Sums of squares for the J₁–J₂ XX chain

Each site n ∈ ℤ has a spin ½, with Pauli matrices Xₙ, Yₙ, Zₙ, and

H = Σₙ [XₙXₙ₊₁ + YₙYₙ₊₁ − 0.5 (XₙXₙ₊₂ + YₙYₙ₊₂)].

Bound the ground-state energy per site, e, by writing H as a constant plus squares.

Bounds are rounded outwards (lower ones down, upper ones up). Gaps come from the printed numbers, unless stated otherwise.

Term by term, e ≥ −3. Anticommuting terms do better: (X₁X₂ + Y₂Y₃)² = 2 and (−0.5X₁X₃ − 0.5Y₃Y₅)² = 0.5, so e ≥ −√2 − √0.5 ≥ −2.122.

A square A†A has a nonnegative mean, and a Pauli string's lies in [−1, 1]. Write ≃ for equality once summed over translates.
A = 10 + 5X₂X₃ + 5Y₃Y₄ − 2X₁X₃ − 2Y₃Y₅ has A†A = 158 − 20X₁X₂ + 100X₂X₃ + 100Y₃Y₄ − 20Y₄Y₅ − 40X₁X₃ − 40Y₃Y₅ ≃ 158 + 80X₁X₂ + 80Y₁Y₂ − 40X₁X₃ − 40Y₁Y₃.
The summand of H is then ≃ 0.0125 A†A − 1.975, so e ≥ −1.975.

A better choice:
B = 7 + 3Z₂Z₃ + 2X₃X₄ + 2Y₃Y₄ + 2Z₁Z₃ − 2X₃X₅ − 2Y₃Y₅ has B†B = 78 + 12Z₁Z₂ + 42Z₂Z₃ + 28X₃X₄ + 28Y₃Y₄ − 8Z₃Z₄ − 8X₄X₅ − 8Y₄Y₅ + 28Z₁Z₃ − 28X₃X₅ − 28Y₃Y₅ − 8Z₃Z₅ ≃ 78 + 20X₁X₂ + 20Y₁Y₂ + 46Z₁Z₂ − 28X₁X₃ − 28Y₁Y₃ + 20Z₁Z₃.
C = 7 − 3X₁X₂ − 3Y₁Y₂ + 5Z₁Z₂ + 10X₂X₃ + 10Y₂Y₃ − 11Z₂Z₃ − Z₁Z₃ has C†C = 414 − 12X₁X₂ − 12Y₁Y₂ + 74Z₁Z₂ + 360X₂X₃ + 360Y₂Y₃ − 364Z₂Z₃ − 60X₁X₃ − 60Y₁Y₃ − 124Z₁Z₃ ≃ 414 + 348X₁X₂ + 348Y₁Y₂ − 290Z₁Z₂ − 60X₁X₃ − 60Y₁Y₃ − 124Z₁Z₃.
The summand of H is then ≃ 0.0133 B†B + 0.00211 C†C − 1.91094 − 0.00028 X₁X₂ − 0.00028 Y₁Y₂ + 0.0001 Z₁Z₂ − 0.001 X₁X₃ − 0.001 Y₁Y₃ − 0.00436 Z₁Z₃, so e ≥ −1.91796, after subtracting the sizes of the leftover strings.

Matrix-product states of bond dimension χ give e ≤ −1.711 (χ = 2), −1.734 (χ = 4), −1.737 (χ = 8) and −1.738 (χ = 16 to 32). From its unrounded means, the best has ⟨B†B⟩ = 10.3 and ⟨C†C⟩ = 17. With their weights these contribute 0.137 + 0.036 = 0.173 to its excess of about 0.180 over −1.91796, and the leftover strings the rest. The best product state found has −1.500, which puts the correlation energy at about 0.238. Gaps to −1.738 below are fractions of that.

A semidefinite program finds the best squares built from all strings, of limited length, in a window of sites, with leftover terms of H bounded by their size:

most factors | most sites spanned | window | strings | e ≥ | gap | time
1 | 1 | 4 | 13 | −3 | 530% | 0.01 s
1 | 1 | 12 | 37 | −3 | 530% | 0.01 s
2 | 2 | 4 | 40 | −2.00001 | 110% | 0.01 s
2 | 2 | 10 | 112 | −1.805 | 28% | 0.04 s
2 | 3 | 6 | 100 | −1.847 | 46% | 0.04 s
3 | 3 | 4 | 112 | −2.00001 | 110% | 0.03 s
3 | 3 | 6 | 208 | −1.844 | 45% | 0.1 s
2 | 3 | 10 | 184 | −1.783 | 19% | 0.2 s
3 | 3 | 8 | 304 | −1.797 | 25% | 0.6 s
3 | 3 | 12 | 496 | −1.766 | 12% | 6 s
3 | 4 | 6 | 397 | −1.844 | 45% | 0.6 s
4 | 4 | 6 | 640 | −1.844 | 45% | 3 s

So −1.766 ≤ e ≤ −1.738. The lower bound comes from the row (3, 3, 12), by a separate certificate that is not printed. The row (2, 3, 10) falls from −1.783 to −1.816 when the squares may not use Zₙ anywhere, −1.805 without XₙYₙ₊₁, −1.805 without YₙXₙ₊₁ and −1.786 without YₙXₙ₊₂. Dropping the identity, YₙYₙ₊₁, XₙXₙ₊₁ or ZₙZₙ₊₁ alone widens its unrounded gap by under 2%. Other strings, which it uses no more than these, were not tested.

uncertified mean | best row's optimum | trial state
XₙXₙ₊₁ | −0.621 | −0.632
YₙYₙ₊₁ | −0.621 | −0.598
XₙXₙ₊₂ | 0.524 | 0.528
YₙYₙ₊₂ | 0.524 | 0.490
ZₙZₙ₊₁ | −0.275 | −0.268
ZₙZₙ₊₂ | −0.130 | −0.114